Exactly solvable pieces for the spin-1 Heisenberg model on a bond-depleted body-centred cubic lattice, J = (1, 1, 1, 1)

Spins 1 sit on an infinite body-centred cubic lattice with 1/8 of its bonds removed. Its 3D cell has four sites (A1, A2, B1, B2), and A2(0,1,0) is A2 shifted by (0,1,0) cells. Each cell's 14 bonds form four symmetry classes:
class 1, J₁ = 1: A1–A2(0,1,0), A1–A2(−1,1,0) (making chains)
class 2, J₂ = 1: B1–B2, B1–B2(−1,0,0) (making chains)
class 3, J₃ = 1: A1–A2, A1–A2(−1,0,0) (making chains)
class 4, J₄ = 1: A1–B1, A1–B1(−1,0,0), A1–B1(0,0,1), A1–B1(−1,0,1), A2–B2, A2–B2(−1,0,0), A2–B2(0,0,1), A2–B2(−1,0,1) (making sheets)
H = Σ J Sᵢ·Sⱼ counts each bond once, with ħ = 1. Bound the ground-state energy per site, e.

Decimal bounds are rounded outwards (lower ones down, upper ones up). Gaps and percentages come from the printed numbers.

Let cₖ be the mean of ⟨S·S⟩ over class k. The classes have 1/2, 1/2, 1/2 and 2 bonds per site, so e = (1/2)c₁ + (1/2)c₂ + (1/2)c₃ + 2c₄. An operator inequality on a small piece, averaged over its symmetry copies, constrains c₁, c₂, c₃ and c₄ in any state. Minimizing e under such constraints gives a lower bound. A piece's sites are numbered as listed, and a sum of spins shares its letter with its quantum number.

Single bonds allow −2 ≤ c₁, c₂, c₃, c₄ ≤ 1, so e ≥ −7, with the optimum c = (−2, −2, −2, −2).

Stars.
(a) On the six-arm star {B1, A1, B2, A1(1,0,0), A1(0,0,−1), B2(−1,0,0), A1(1,0,−1)}, K = S₂+…+S₇ and T = S₁+K give S₁·K = (1/2)T(T+1) − (1/2)K(K+1) − 1, with minimum −7 at (K, T) = (6, 5) (next −6 at (5, 4), then −5 at (4, 3)). Its bonds 1–3, 1–6 (class 2) and 1–2, 1–4, 1–5, 1–7 (class 4) give 2c₂ + 4c₄ ≥ −7, which the last optimum's −12 violates.
(b) On the eight-arm star {A1, A2, B1, A2(−1,0,0), A2(0,1,0), B1(−1,0,0), B1(0,0,1), A2(−1,1,0), B1(−1,0,1)}, K = S₂+…+S₉ and T = S₁+K give S₁·K = (1/2)T(T+1) − (1/2)K(K+1) − 1, with minimum −9 at (K, T) = (8, 7) (next −8 at (7, 6), then −7 at (6, 5)). Its bonds 1–5, 1–8 (class 1), 1–2, 1–4 (class 3) and 1–3, 1–6, 1–7, 1–9 (class 4) give 2c₁ + 2c₃ + 4c₄ ≥ −9, which the last optimum's −16 violates.
By (a) and (b), e = (1/4)(2c₂ + 4c₄) + (1/4)(2c₁ + 2c₃ + 4c₄) ≥ −7/4 − 9/4 = −4, now at c = (−1, −1, −1, −5/4).

Complete multipartite pieces.
(c) On the complete bipartite graph of 2 + 3 sites {A1, A1(1,0,0), B1, A2(0,1,0), B1(0,0,1)}, K = S₁+S₂, L = S₃+S₄+S₅ and T = K+L give K·L = (1/2)T(T+1) − (1/2)L(L+1) − (1/2)K(K+1), with minimum −8 at (K, L, T) = (2, 3, 1) (next −6 at (2, 2, 0) and (2, 3, 2)). Its bonds 1–4, 2–4 (class 1) and 1–3, 1–5, 2–3, 2–5 (class 4) give 2c₁ + 4c₄ ≥ −8, which the last optimum's −7 satisfies.
They gain nothing, as c = (−1, −1, −1, −5/4) still satisfies all 13 inequalities kept for these pieces. The others aren't listed here.

Trial states give upper bounds.
Put A2 and B1 down and A1 and B2 up in every cell. Then 2 of 2, 2 of 2, 2 of 2 and 8 of 8 bonds are antiparallel, so c = (−1, −1, −1, −1) and e ≤ −7/2 = −3.5.
On each antiparallel bond, with i up and j down, now apply exp(−2iθ SˣᵢSʸⱼ), and write s = sin θ, u = cos θ. These gates commute, and a partner of spin S shortens a site's mean spin by u^(2S). Summing 2S over a site's partners gives m = 16 (A1, A2) and 12 (B1, B2). With g = uᵐ⁻¹, a gated bond's ⟨S·S⟩ is multiplied by gᵢgⱼ + s(gᵢ + gⱼ):
  c₁ = −u³⁰ − 2su¹⁵
  c₂ = −u²² − 2su¹¹
  c₃ = −u³⁰ − 2su¹⁵
  c₄ = −u²⁶ − su¹¹ − su¹⁵
At s = 0.07, c ≈ (−1.06390, −1.08367, −1.06390, −1.07374) and e ≤ −3.7532.

Each row keeps the pieces above it, except in the last column. Gaps run from the exact fractions above to the −3.7532 of the gated state, relative to its magnitude.
pieces added | inequalities kept for these pieces (the strongest for each left side) | e ≥ | gap | e ≥ from these and single bonds
single bonds | 8 | −7.0000 | 87% | −7.0000
stars | 23 | −4.0000 | 6.6% | −4.0000
complete multipartite pieces | 13 | −4.0000 | 6.6% | −4.5000
The last column also rests on:
  2c₂ + 2c₃ + 4c₄ ≥ −10, from equal weights on the complete bipartite graph of 2 + 4 sites {A1, B2(−1,0,0), A2, B1, A2(−1,0,0), B1(−1,0,0)}
  for complete multipartite pieces, e = (1/4)(2c₁ + 4c₄) + (1/4)(2c₂ + 2c₃ + 4c₄) ≥ −2 − 5/2 = −9/2
Of the inequalities kept in all rows together, 32 aren't printed above, as no bound in the table needs them.

So −4.0000 ≤ e ≤ −3.7532. The gated state leaves slack 0.5377 in (a) and 0.4494 in (b). Multiplied by 1/4 and 1/4, that is 54% and 46% of the gap of 0.2468. With e ≤ −3.7532, single bonds and the lettered inequalities force c₃ ≤ −0.006; c₄ ≤ −0.503.

Varying J₂ alone also uses:
  2c₁ + 2c₃ ≥ −5, from equal weights on the four-arm star {A1, A2, A2(−1,0,0), A2(0,1,0), A2(−1,1,0)}
  2c₃ + 4c₄ ≥ −7, from equal weights on the six-arm star {A1, A2, B1, A2(−1,0,0), B1(−1,0,0), B1(0,0,1), B1(−1,0,1)}
  2c₁ + 4c₄ ≥ −7, from equal weights on the six-arm star {A1, B1, A2(0,1,0), B1(−1,0,0), B1(0,0,1), A2(−1,1,0), B1(−1,0,1)}
The bound is then a broken line:
J₂ | optimal c | e ≥
0 to 1 | (−1, −1, −1, −5/4) | −7/2 − (1/2)J₂
1 to 2 | (−3/2, −3/2, −1, −1) | −13/4 − (3/4)J₂